Proving the ground-state spin of an octahedral d⁶ complex as the hopping varies

The cluster has seven orbitals and 10 electrons, with model parameters in eV:
- ion A: orbitals xz, yz, xy, z² and x²−y² at ε = −35.2, with z² and x²−y² raised by 2; U = 8, J = 0.8
- ligand L: orbitals z² and x²−y² at ε = 0; no interaction
Each atom has Σ εᵢnᵢ + U Σ nᵢ↑nᵢ↓, plus Kanamori's (U − 5J/2)nᵢnⱼ − 2J Sᵢ·Sⱼ + J(c†ᵢ↑c†ᵢ↓cⱼ↓cⱼ↑ + h.c.) for each pair of its orbitals. The hopping −t Σσ (c†ᵢσ cⱼσ + h.c.) has t = 2.04 for A(z²)–L(z²) and A(x²−y²)–L(x²−y²). Ligand orbitals are named after the d orbitals whose symmetry they share.

Let H(λ) be this Hamiltonian with every hopping multiplied by λ. E(S) is the finite model's lowest energy with 10 electrons and total spin S. Which spin is lowest at each point of 0.6 ≤ λ ≤ 1.2?

Lower bounds are rounded down, intervals where the spin is proved are rounded inwards, and those that contain a crossing outwards. Percentages come from the printed intervals.

Values on a grid prove nothing in between, but each E is a minimum of functions linear in λ, and so is concave. It therefore lies above the chord through any two lower bounds, between their points, and below the straight line ⟨H(λ)⟩ of any one trial state, whose slope is that state's hopping energy per unit λ. The lower bounds below come from verified Cholesky factorizations (the numbers of multiplets are 196 for S = 0 and 35 for S = 2; 0.2 s in all), and the lines from the lowest state at each point, rounded upwards.

λ | E(0) ≥ | line above E(0) | E(2) ≥ | line above E(2) | other spins ≥
0.6 | −117.2612 | −114.7975 − 4.106λ | −118.0750 | −117.1689 − 1.5099λ | −116.9342
0.8965 | −118.6061 | −114.2108 − 4.9026λ | −118.6065 | −116.7683 − 2.0502λ | −117.9447
0.9 | −118.6233 | −114.2041 − 4.9101λ | −118.6136 | −116.7634 − 2.0557λ | −117.9577
1.2 | −120.1809 | −113.6488 − 5.4433λ | −119.2945 | −116.3387 − 2.463λ | −119.1389

The lines above E(0) from λ = 0.9 and 1.2 meet at λ ≈ 1.04145, at a height of −119.3177. The nearest rival chord, under E(2), is at −118.9346 there and clears both ends too, so S = 0 on that whole interval. Between λ = 0.6 and 0.8965, the chord under E(0) minus the line −117.1689 − 1.5099λ above E(2) goes from 0.81364 to −0.08357465, which gives S = 2 from 0.6 up to 0.868. Between λ = 1.2 and 0.9, the chord under E(2) minus the line −113.6488 − 5.4433λ above E(0) goes from 0.88626 to −0.06583, which gives S = 0 from 1.2 down to 0.921. The points were chosen one at a time, each near the middle of a long stretch that was still open. Using every interval's chords and the lines from its two ends, they decide this much:

point added | proved | share of the range left open
0.6 and 1.2 | S = 2 on (0.6, 0.842); S = 0 on (0.941, 1.2) | 17%
0.9 | S = 2 on (0.6, 0.896); S = 0 on (0.897, 1.2) | 0.17%
0.8965 | S = 2 on (0.6, 0.89658); S = 0 on (0.89668, 1.2) | 0.017%

The quintet and the singlet cross somewhere in 0.89658 ≤ λ ≤ 0.89668. At λ = 0.8965 their lines' slopes are −2.0502 and −4.9026, so raising λ favours the singlet.